Casimir bounds for Mn₁₆ as an octagonal prism

Sites 1…8 are Mn³⁺ (s = 2); sites 9…16 are Mn²⁺ (s = 5/2). H = Σ J Sᵢ·Sⱼ over 24 bonds (model values, cm⁻¹):
J = 12 on 1–2, 1–8, 2–3, 3–4, 4–5, 5–6, 6–7, 7–8
J = 2 on 1–9, 2–10, 3–11, 4–12, 5–13, 6–14, 7–15, 8–16, 9–10, 9–16, 10–11, 11–12, 12–13, 13–14, 14–15, 15–16
Bound E₀, the lowest of its 6.6×10¹¹ energies, by splitting H into solvable pieces.

Bounds, including those in the coupled state's steps, are rounded outwards (lower ones down, upper ones up). Gaps, the slack and its shares come from the printed numbers.

If H is a sum of pieces, E₀ is at least the sum of their lowest eigenvalues. S(A) sums the spins on the sites A, so S(A)² = Σ s(s+1) + 2Σ Sᵢ·Sⱼ. Two such spins of sizes a and b, coupled to c (written a ⊗ b → c), have S(A)·S(B) = [c(c+1) − a(a+1) − b(b+1)]/2. Images are under the 16 symmetries generated by (2 8)(3 7)(4 6)(10 16)(11 15)(12 14) and (1 2 3 4 5 6 7 8)(9 10 11 12 13 14 15 16).

Minimizing each bond, E₀ ≥ −8×12×2×(2 + 1) − 8×2×2×(5/2 + 1) − 8×2×(5/2)×(5/2 + 1) = −828. That would need S₉·S(1,10,16) = −7 − 2×8.75 = −24.5, below its minimum −20.

A star is a site with some of its neighbours. A linear program shares the couplings among stars:
  S₁·S(2,8,9) ≥ −2×(13/2 + 1) = −15 [8 images]
  S₉·S(1,10,16) ≥ −(5/2)×(7 + 1) = −20 [8 images]
  5 S₁·S(2,8) ≥ −5×2×(4 + 1) = −50 [8 images]
Pairs in several pieces get their full J: 2×5 + 2×1 = 12 on 1–2; 2×1 = 2 on 1–9, 9–10 (and pairs equivalent by symmetry). So E₀ ≥ −8×15 − 8×20 − 8×50 = −680. Bicliques such as S(1,10)·S(2,9) gain nothing.

Any state's mean energy bounds E₀ from above. A collinear state with 2, 4, 6, 8, 9, 11, 13, 15 down satisfies every bond and gives −8×48 − 8×12.5 − 8×10 = −564. In a coupled state Sᵢ acts as gᵢS(A) (projection theorem), with g = 1 at first. Joining A to B adds the energy K times the product S(A)·S(B), where K = Σ J gᵢgⱼ over the bonds between them:
  Align S(1,7,16) to 13/2: g = 4/13 for s = 2 and 5/13 for s = 5/2.
  Align S(2,4,11) to 13/2: g = 4/13 for s = 2 and 5/13 for s = 5/2.
  Align S(5,14) to 9/2: g = 4/9 for s = 2 and 5/9 for s = 5/2.
  Align S(9,13,15) to 15/2: g = 1/3.
  Align S(10,12) to 5: g = 1/2.
  S(1,7,16) with S₈, 13/2 ⊗ 2 → 9/2: product (24.75 − 48.75 − 6)/2 = −15, K = 2×12×(4/13) + 2×(5/13) = 106/13, energy −1590/13; g scales by (48.75 − 15)/24.75 = 15/11 and −4/11.
  S(1,7,8,16) with S(5,14), 9/2 ⊗ 9/2 → 9: product (90 − 24.75 − 24.75)/2 = 20.25, K = 0, energy 0; g scales by 1/2 and 1/2.
  S(1,5,7,8,14,16) with S₆, 9 ⊗ 2 → 7: product (56 − 90 − 6)/2 = −20, K = 12×(2/9) + 12×(30/143) + 2×(5/18) = 7387/1287, energy < −114.794; g scales by (90 − 20)/56 = 5/4 and −1/4.
  S(2,4,11) with S₃, 13/2 ⊗ 2 → 9/2: product (24.75 − 48.75 − 6)/2 = −15, K = 2×12×(4/13) + 2×(5/13) = 106/13, energy −1590/13; g scales by (48.75 − 15)/24.75 = 15/11 and −4/11.
  S(1,5,6,7,8,14,16) with S(10,12), 7 ⊗ 5 → 12: product (156 − 56 − 30)/2 = 35, K = 0, energy 0; g scales by (56 + 35)/156 = 7/12 and 5/12.
  S(1,5,6,7,8,10,12,14,16) with S(9,13,15), 12 ⊗ 15/2 → 9/2: product (24.75 − 156 − 63.75)/2 = −97.5, K = 2×2×(175/1144)×(1/3) + 2×(35/216)×(1/3) + 2×2×(5/24)×(1/3) + 2×2×(175/864)×(1/3) + 2×2×(875/4576)×(1/3) > 1.11478, energy < −108.691; g scales by (156 − 97.5)/24.75 = 26/11 and −15/11.
  S(1,5…10,12…16) with S(2,3,4,11), 9/2 ⊗ 9/2 → 0: product (0 − 24.75 − 24.75)/2 = −24.75, K = 12×(175/484)×(60/143) + 12×(455/1188)×(60/143) + 2×2×(60/143)×(65/132) + 2×2×(65/132)×(75/143) > 5.60837, energy < −138.807.
So E₀ ≤ −2×1590/13 − 114.794 − 108.691 − 138.807 < −606.90, with S = 0.

method | certified E₀ | relative gap to −641.11
24 bonds | ≥ −828.00 | 29%
+ 64 stars | ≥ −680.00 | 6.1%
+ 8 bicliques | ≥ −680.00 | 6.1%
+ mixtures of S(A)², S(B)², S(A)·S(B) on pairs, ≤ 6 connected sites, stars or bicliques (0.2 s) | ≥ −680.00 | 6.1%
SDP, ⟨O†O⟩ ≥ 0 for O linear in the spins (13 moments, <0.1 s) | ≥ −831.94 | 30%
SDP, O quadratic (529 moments, 1 s) | ≥ −643.31 | 0.34%
collinear | ≤ −564.00 | 12%
coupled | ≤ −606.90 | 5.3%
matrix-product state (80 multiplets kept, S = 0, 7 s) | ≤ −641.11 | 0

Uncertified ⟨Sᵢ·Sⱼ⟩, averaged over images, in the matrix-product state (coupled state in brackets): −4.69 (−4.35) on 1–2, −4.80 (−5.32) on 1–9, −7.11 (−6.49) on 9–10. The last split's slack, −641.11 + 680 = 38.89, divides among its pieces by how far their means in that state (from unrounded correlations) exceed their minima:
piece | mean | minimum | share with images
5 S₁·S(2,8) | −46.92 | −50 | 63%
S₉·S(1,10,16) | −19.03 | −20 | 20%
S₁·S(2,8,9) | −14.19 | −15 | 17%